Contact forces on a line: energy bounds for AAABC with masses 3 : 1 : 2

Particles on a continuous line, at zero total momentum, have H = Σpᵢ²/2mᵢ − Σgᵢⱼ δ(xᵢ − xⱼ), with ħ = 1, masses m_A = 3, m_B = 1 and m_C = 2, and couplings g_AA = 0, g_AB = 3, g_AC = 2 and g_BC = 1. Like particles are bosons. Bound the bottom E of the spectrum of AAABC, and test its stability.

Bounds given as decimals are rounded outwards (lower ones down, upper ones up), and decimal values of ε down. Percentages come from the printed numbers.

Pairs. If the kinetic energy is shared out as Σaᵢⱼpᵢⱼ², with pᵢⱼ conjugate to xᵢ − xⱼ, each attractive pair contributes at least −g²/4a. With μ the reduced mass, the naive a = 1/(8μ) drops the pairs' overall motion, and Hall and Post's a = (mᵢ + mⱼ)/(2μΣm) does not. Their optimized version also mixes spectators' momenta into each pᵢⱼ (particles are numbered alphabetically). Percentages are gaps to the best upper bound, relative to its size.
The attractive pairs AB, AC and BC get a = (1/6, 5/48, 3/16) and E ≥ 3 × (−27/2) + 3 × (−48/5) − 4/3 = −2119/30 (161%), or a = (2/9, 25/144, 3/16) and E ≥ 3 × (−81/8) + 3 × (−144/25) − 4/3 ≥ −48.99 (81%). With p₁₄ = (p₁ − p₄)/2 + (1/180)(p₂ + p₃) + (1/10)p₅, p₁₅ = (p₁ − p₅)/2 − (5/79)(p₂ + p₃) + (7/158)p₄ and p₄₅ = (p₄ − p₅)/2 − (11/194)(p₁ + p₂ + p₃), the shares can be a = (0.37793, 0.23388, 0.13395), rounded down, and E ≥ −32.56 (20%).

Orderings. Cut space into the orderings of the particles, and split each contact's g into shares y and y′ for the two orderings that meet there. In one ordering, give the particles numbers u that step up by y from left to right. Completing the squares |∂ᵢΨ + 2mᵢuᵢΨ|², with Σmu shifted to 0, absorbs those shares and leaves the energy ε = −2[Σmu² − (Σmu)²/Σm], so E ≥ min ε. One choice is y = g/2. Another is Barta's, 2mᵢuᵢ = −∂ᵢ ln ψ for ψ = exp(−Σκᵢⱼ|xᵢ − xⱼ|) with κ = μg, and then ε is ψ's local energy. Mirror images are counted together.
Here κ = 0 (AA), 9/4 (AB), 12/5 (AC) and 2/3 (BC).
ordering | ε for y = g/2 | 2mu from ψ | its ε
AAABC | −371/24 | −93/20, −93/20, −93/20, 73/12, 118/15 | −44.79
AAACB | −155/24 | −93/20, −93/20, −93/20, 98/15, 89/12 | −48.99
AABAC | −1571/24 | −93/20, −93/20, 19/12, −3/20, 118/15 | −23.94
AABCA | −947/24 | −93/20, −93/20, 19/12, 46/15, 93/20 | −14.42
AACAB | −731/24 | −93/20, −93/20, 26/15, 3/20, 89/12 | −35.47
AACBA | −875/24 | −93/20, −93/20, 26/15, 35/12, 93/20 | −15.82
ABAAC | −1211/24 | −93/20, −35/12, −3/20, −3/20, 118/15 | −23.34
ABACA | −2051/24 | −93/20, −35/12, −3/20, 46/15, 93/20 | −13.82
ACAAB | −611/24 | −93/20, −46/15, 3/20, 3/20, 89/12 | −33.47
BAAAC | −203/24 | −89/12, −3/20, −3/20, −3/20, 118/15 | −42.99
Halving is limited by ABACA, where u = (0, 3/2, 3, 4, 5) and E ≥ −2[545/4 − (67/2)²/12] = −2051/24 (216%). Barta's choice is limited by AAACB, and gives E ≥ −48.99 (81%).

Best shares. Maximizing min ε, with y + y′ ≥ g at each contact, is a convex problem, whose solution is rounded here. The last column compares its multipliers with the orderings' probabilities in the best one-term trial state, each rounded so that they add up to 1.
ordering | y | ε | probability
AAABC | 0, 0, 2.89, −0.61 | −28.25 | 0.085 / 0.068
AAACB | 0, 0, 1.81, 1.61 | −28.24 | 0.100 / 0.079
AABAC | 0, 1.4, 0.11, 1.37 | −28.01 | 0.087 / 0.089
AABCA | 0, 1.69, 0.13, 0.63 | −28.18 | 0.080 / 0.104
AACAB | 0, 1.07, 0.19, 2.62 | −28.21 | 0.120 / 0.108
AACBA | 0, 1.24, 0.87, 0.38 | −28.02 | 0.082 / 0.108
ABAAC | 0.02, 1.6, 0, 1.52 | −28.16 | 0.097 / 0.103
ABACA | 0.19, 1.31, 0.76, 0.48 | −28.42 | 0.091 / 0.119
ACAAB | 0.38, 0.93, 0, 2.81 | −28.07 | 0.129 / 0.119
BAAAC | 2.98, 0, 0, 1.62 | −28.25 | 0.129 / 0.103
So E ≥ −28.42, and with six decimals in y, E ≥ −28.18 (4.2%, 0.1 s).

Upper bounds. The state exp(−Σ c × gap between neighbours) is continuous if each rate c depends only on the two groups that the gap separates, and an ordering then has weight Π1/c, as does its mirror image.
Barta's ψ has c = 93/20 (A|AABC), 89/12 (B|AAAC), 118/15 (C|AAAB), 93/10 (AA|ABC), 227/30 (AB|AAC), 463/60 (AC|AAB) and 279/20 (BC|AAA), and the weighted mean of its unrounded ε gives E ≤ −25.09. Rates (6.3, 6.3, 7.3, 10, 8.7, 9.1, 12) give −26.77, and a sum of six such terms gives −27.05 (3.0 s).

Result. The same method bounds the fragments, whose energies are the break-up thresholds. For the whole cluster, −28.18 ≤ E ≤ −27.05. The thresholds obey E(AABC) ≥ −16.97, E(AAAB) ≥ −13.68, E(AAB) + E(AC) ≥ −10.53 and E(AAC) + E(AB) ≥ −8.71, and the rest are no lower than the last, so AAABC is stable by at least 10.